Quantum free energy of a uniaxial quartic trap at T = 1/2

With ħ and Boltzmann's constant 1, H = (p_x² + p_y² + p_z²)/2 + V on the whole of space, and V = (9/2)x² + (9/2)y² + (1/4)(x² + y² + z²)². Bound F = −T ln Z, where Z = tr e^(−H/T).

Bounds are rounded outwards (lower ones down, upper ones up), and the gaps between them come from the printed numbers, unless stated otherwise.

Expanded, V = (1/4)x⁴ + (1/2)x²y² + (1/2)x²z² + (1/4)y⁴ + (1/2)y²z² + (1/4)z⁴ + (9/2)x² + (9/2)y².

Take a Gaussian state centred at 0 with covariances [3/20, 0, 0; 0, 3/20, 0; 0, 0, 9/20] in position and [47/28, 0, 0; 0, 47/28, 0; 0, 0, 3/4] in momentum. By Wick, ⟨x⁴⟩ ≈ 0.0675, ⟨x²y²⟩ ≈ 0.0225, ⟨x²z²⟩ ≈ 0.0675, ⟨y⁴⟩ ≈ 0.0675, ⟨y²z²⟩ ≈ 0.0675, ⟨z⁴⟩ ≈ 0.6075, ⟨x²⟩ ≈ 0.1500 and ⟨y²⟩ ≈ 0.1500, so ⟨H⟩ ≈ 2.053571 + 0.016875 + 0.011250 + 0.033750 + 0.016875 + 0.033750 + 0.151875 + 0.675000 + 0.675000 ≈ 3.66795. The covariances' product has eigenvalues (n + ½)² = 141/560, 141/560, 27/80, and those Bose occupations give the entropy S = Σ[(n + 1)ln(n + 1) − n ln n] ≈ 0.31377. Any state has ⟨H⟩ − TS ≥ F (Gibbs–Bogoliubov), so F ≤ 3.5111.

Oscillator states |n,m,l⟩ of frequencies 10/3, 10/3 and 4/3 have ⟨H⟩ ≈ 0.033750n² + 0.045000nm + 0.11250nl + 0.033750m² + 0.11250ml + 0.21094l² + 3.1292n + 3.1292m + 0.99010l + 3.5567, whose lowest values are 3.557, 4.758, 6.381, 6.720, 6.720, 8.033, 8.033. By Peierls's inequality their Boltzmann factors sum to at most Z, so all those with n, m, l ≤ 9 together give F ≤ 3.5100.

From below, V = 5x² + 5y² + (1/2)z² − 1/4 + P with P = (1/4)(x² + y² + z² − 1)² ≥ 0. Dropping P lowers every level, and leaves a harmonic well with floor −1/4 and ω² = 1, 10, 10. The floor plus Σ T ln(2 sinh(ω/2T)), about −0.2500 + 0.4273 + 1.5802 + 1.5802, gives F ≥ 3.3377.

Another split, picked for its gap in a larger basis, is V = (13/2)x² + (13/2)y² + 2z² − 4 + P with P = (1/4)(x² + y² + z² − 4)². Now keep P, and let Π project on the harmonic well's states of few quanta. The levels of ΠHΠ bound F from above. Replacing P by the smaller PΠ(ΠPΠ)⁻¹ΠP (Bazley–Fox) bounds it from below, and changes only finitely many harmonic levels, so the rest sum exactly. Gaps are relative to the estimated mean energy above V's minimum, Δ ≈ 3.67.
quanta | states | F ≥ | F ≤ | gap/Δ | time
1 | 4 | 3.346 | 3.631 | 7.8% | 0.01 s
2 | 10 | 3.485 | 3.512 | 0.74% | 0.02 s
3 | 20 | 3.4942 | 3.4970 | 0.076% | 0.02 s
4 | 35 | 3.49471 | 3.49514 | 0.012% | 0.04 s
6 | 84 | 3.49474 | 3.49487 | 0.0035% | 0.1 s
8 | 165 | 3.4947609 | 3.4947643 | 9.3×10⁻⁵% | 0.3 s
11 | 364 | 3.4947613 | 3.4947615 | 5.4×10⁻⁶% | 1 s
With 20 states the first levels lie in [3.542, 3.545], [4.732, 4.734], [6.18, 6.47], [6.7086, 6.7093], [6.7086, 6.7093], [7.92, 8.16], [7.94, 8.16]. With the first split, 84 states would leave an unrounded gap of 0.030% of Δ.

These are the bounds on F over a range of temperatures, with each simple method's parameters chosen anew.
T | harmonic: F ≥ | 364 states | Gaussian: F ≤ | Peierls: F ≤
1 | 2.886 | [3.133, 3.134] | 3.171 | 3.165
1/2 | 3.337 | [3.494, 3.495] | 3.512 | 3.510
1/4 | 3.410 | [3.540, 3.541] | 3.553 | 3.550
1/8 | 3.417 | [3.542, 3.543] | 3.555 | 3.551